Free energy of a spin-1 Heisenberg cluster of seven sites

Quantum spins a, b, c, d, e, f, g of size 1 have H = ΣJ S·S′ = a·b + a·c + a·e + a·f + 2 (b·c + c·d + d·g + e·f + f·g). With ħ and Boltzmann's constant 1, bound F = −T ln Z at T = 4.

Bounds are rounded outwards (lower ones down, upper ones up), and the gaps between them come from the printed numbers.

There are 3⁷ = 2187 states. With X = S(S + 1) = 2, the means mₙ of Hⁿ over them are m₁ = 0, m₂ = ΣJ²XX′/3 = (4×2² + 5×4×2²)/3 = 32 and, with two triangles, abc and aef, m₃ = (2/3)ΣΠ(JX) − ΣJ³XX′/6 = (2/3)(2×16) − 176/6 = −8. Exact integer traces give the next ones as 23872/9, −47480/27, 8669552/27, −29846936/81.

Adding angular momenta, a·(b + c + e + f) ≥ −5, 2 c·(b + d) ≥ −6, 2 g·(d + f) ≥ −6 and 2 e·f ≥ −4, so H ≥ −21. Parallel spins give the ceiling 14.

Z/2187 is the mean over the spectrum of φ(x) = exp(−(1/4)x), whose derivatives alternate in sign. A Gauss, Radau or Lobatto rule replaces the spectrum by a few weighted nodes with the same first K moments. It fixes none, one or both of those two ends as nodes, and the others are the roots of an orthogonal polynomial. By Hermite's remainder it overestimates Z if it has a node at −21, and otherwise underestimates it.
K = 2: Radau gives (32/473) φ(−21) + (441/473) φ(32/21) ≈ 12.89 + 0.64, so F ≥ −41.181.
   Radau gives (49/57) φ(−16/7) + (8/57) φ(14) ≈ 1.5223 + 0.0042, so F ≤ −32.453.
K = 3: Lobatto gives 0.02897 φ(−21) + 0.87599 φ(−108/131) + (646/6797) φ(14) ≈ 5.521 + 1.076 + 0.003, so F ≥ −38.310.
   Gauss, from the roots of 4x² + x − 128, gives 0.4890 φ((−1 − √2049)/8) + 0.5110 φ((−1 + √2049)/8) ≈ 2.076 + 0.128, so F ≤ −33.922.
K = 4: Radau, from the roots of 14535x² − 34791x − 406568, gives 0.008695 φ(−21) + 0.5882 φ(−4.226) + 0.4031 φ(6.619) ≈ 1.657 + 1.692 + 0.077, so F ≥ −35.687.
   Radau, from the roots of 3015x² + 13562x − 67204, gives 0.32819 φ(−7.4786) + 0.630787 φ(2.9805) + 0.0410256 φ(14) ≈ 2.129 + 0.299 + 0.001, so F ≤ −34.311.
K = 5: Lobatto, from the roots of x² + 2.04191x − 24.3149, gives 0.0038408 φ(−21) + 0.420025 φ(−6.05655) + 0.5449 φ(4.015) + 0.03120 φ(14) ≈ 0.7319 + 1.9092 + 0.1997 + 0.0009, so F ≥ −34.939.
   Gauss, from the roots of x³ + 0.5161x² − 82.76x − 8.515, gives 0.18550 φ(−9.3086) + 0.61330 φ(−0.10284) + 0.20120 φ(8.8953) ≈ 1.901 + 0.629 + 0.022, so F ≤ −34.508.
K = 6: Radau, from the roots of x³ − 2.9077x² − 74.565x + 87.255, gives 0.0015514 φ(−21) + 0.26364 φ(−7.9114) + 0.58480 φ(1.1394) + 0.15001 φ(9.6797) ≈ 0.296 + 1.905 + 0.440 + 0.013, so F ≥ −34.666.
   Radau, from the roots of x³ + 6.6988431x² − 54.948797x − 146.32782, gives 0.1129227 φ(−10.58422) + 0.5243909 φ(−2.252443) + 0.3435752 φ(6.137821) + 0.01911119 φ(14) ≈ 1.592 + 0.921 + 0.074 + 0.001, so F ≤ −34.564.

Twenty traces took 3 s. Gaps are relative to −T ln 2187 − F, which is 3.82 at the last row's midpoint, and K = 11 is skipped.
K | F ≥ | F ≤ | gap
6 | −34.666 | −34.564 | 2.7%
7 | −34.604 | −34.580 | 0.63%
8 | −34.5893 | −34.5845 | 0.13%
9 | −34.58619 | −34.58536 | 0.022%
10 | −34.58569 | −34.58553 | 0.0042%
12 | −34.5855739 | −34.5855708 | 8.1×10⁻⁵%
For the lower bound at K = 6, the bond-by-bond floor −28 gives −34.773, and the floor −15.78 from a certified diagonalization gives −34.618.

The susceptibility has χT = tr M²e^(−H/T)/Z, with M = ΣSᶻ. The same rules bound that trace, on the spectrum weighted by M², and it is divided by the opposite bound on Z. The mean of M² over all states is ΣX/3 = 14/3, that of M²H is (2/9)ΣJXX′ = 112/9, and higher powers of H give 4832/27, 30608/27, 1382608/81, 11892848/81. With K = 12:
T | F ≥ | F ≤ | χT ≥ | χT ≤
16 | −124.046 | −124.045 | 3.947 | 3.948
8 | −63.509 | −63.508 | 3.344 | 3.345
4 | −34.586 | −34.585 | 2.452 | 2.453
2 | −22.093 | −22.089 | 1.501 | 1.508
1 | −18.12 | −17.57 | 0.47 | 2.01